Electron capture from He⁺ (n = 2) into Na¹⁰⁺ (n = 8)

An electron in ℝ³ has H = −½Δ − 11/r_A − 2/r_B in atomic units, with A and B fixed R apart. In ξ = (r_A+r_B)/R and η = (r_B−r_A)/R, the level 8iσ of NaHe¹²⁺ has axial angular momentum m = 0, one node in ξ and 6 nodes in η, and 9kσ has one more in η (the names are those of the united atom). How close do their energies E come for 13 ≤ R ≤ 20?

Bounds are rounded outwards (lower ones down, upper ones up). Percentages and the tables' bounds on the gap come from the printed numbers.

A's n = 8 parabolic state with n₁ = 1, n₂ = 6 has E ≈ −121/128 − 2/R − 120/(11R²) − 5568/(121R³), and B's n = 2 state with n₂ = 0 has E ≈ −1/2 − 11/R + 33/(2R²) − 33/(2R³). To order 1/R these uncertified curves meet at 9/(57/128) = 20.2, and with all their terms at 16.1. Their combinations have 6 + 0 = 6 or 7 nodes in η.

With E = −2p²/R², 2r_Ar_B(H−E) is the sum of X = −∂(ξ²−1)∂ + p²(ξ²−1) − 13Rξ on ξ > 1 and Y = −∂(1−η²)∂ + p²(1−η²) − 9Rη on |η| < 1. Both levels use X's second eigenvalue α, with Y's seventh or eighth β. Those never coincide, so 8iσ and 9kσ can't cross. As α + β grows with p and vanishes at a level, the level is above a trial energy exactly when α + β > 0 there. On Laguerre and Legendre series, X and Y are diagonal plus a sum of squares. Dropping the squares beyond a cut gives exact floors under α and β, and zeroing the coefficients beyond it gives ceilings.
At R = 16.25 and p = 12.18, 8iσ has α ≤ −161.98 and β ≤ 161.72, so α + β ≤ −0.26, and 9kσ has α ≥ −161.99 and β ≥ 162.06, so α + β ≥ 0.07. In Y, 148.4(1−η²) − 146.3η crests at η = −0.49 with the value 184.5, 22.8 above 8iσ's β ≈ 161.7, so the electron has to tunnel from B to A.

At 16.25, cuts at N Laguerre and L Legendre terms give:
N | L | 8iσ | 9kσ | apart by at least | time
3 | 13 | [−2.50, −1.11] | [−2.12, −0.96] | overlap | 20 ms
3 | 15 | [−1.88, −1.11] | [−1.41, −1.03] | overlap | 20 ms
3 | 17 | [−1.25, −1.11] | [−1.20, −1.09] | overlap | 20 ms
4 | 19 | [−1.146, −1.124] | [−1.126, −1.118] | overlap | 20 ms
4 | 21 | [−1.1282, −1.1257] | [−1.1247, −1.1224] | 0.001 | 20 ms
5 | 24 | [−1.12609, −1.12606] | [−1.12274, −1.12271] | 0.00332 | 20 ms

From 13 to 20 the two trade places. The last column has each one's probability (uncertified) of being on B's side of the crest in Y's potential.
R | 8iσ | 9kσ | gap ≤ | on B
13 | [−1.271, −1.270] | [−1.196, −1.195] | 0.076 | 0.95, 0.07
16 | [−1.1341, −1.1340] | [−1.1280, −1.1279] | 0.0062 | 0.87, 0.13
16.15 | [−1.1290, −1.1289] | [−1.1251, −1.1250] | 0.0040 | 0.70, 0.30
16.25 | [−1.126066, −1.126065] | [−1.122720, −1.122719] | 0.00335 | 0.44, 0.56
16.35 | [−1.1238, −1.1237] | [−1.1199, −1.1198] | 0.0040 | 0.19, 0.81
16.5 | [−1.1211, −1.1210] | [−1.1150, −1.1149] | 0.0062 | 0.06, 0.94
20 | [−1.080, −1.079] | [−1.014, −1.013] | 0.067 | <0.01, >0.99

A table says nothing between its rows, but the product RE falls as R grows, by the virial theorem. So on a stretch [x, y] the gap is at least (y × 9kσ's floor at y − x × 8iσ's ceiling at x)/y. For instance,
on [18.9, 20], (18.9×1.09 − 20×1.014)/20 ≥ 0.0160;
on [18.11, 18.9], (18.11×1.099 − 18.9×1.042)/18.9 ≥ 0.0110;
on [17.57, 18.11], (17.57×1.105 − 18.11×1.064)/18.11 ≥ 0.00805;
on [16.253, 16.277], (16.253×1.1259 − 16.277×1.122)/16.277 ≥ 0.00223;
on [16.229, 16.253], (16.229×1.1266 − 16.253×1.1227)/16.253 ≥ 0.00223;
on [16.203, 16.229], (16.203×1.1273 − 16.229×1.1233)/16.229 ≥ 0.00219;
on [13.22, 14.14], (13.22×1.258 − 14.14×1.166)/14.14 ≥ 0.0101;
on [13, 13.22], (13×1.27 − 13.22×1.19)/13.22 ≥ 0.0588.
30 stretches prove a gap of at least 0.00200, 57 stretches (1.4 s) prove 0.00310, and 118 stretches (3.0 s) prove 0.00330. So the least gap is in [0.00330, 0.00335], which fixes it to 1.5%; its top end is 0.67% of He⁺'s n = 2 binding energy.

The slopes of the two series differ by 9/R² − 54.8/R³ − 88.5/R⁴ = 0.0200 at R = 16.3. With that, Landau–Zener theory (no bound) gives even odds of capture in one passage at the radial speed π(0.00335)²/(2 ln 2 × 0.0200) = 0.0013.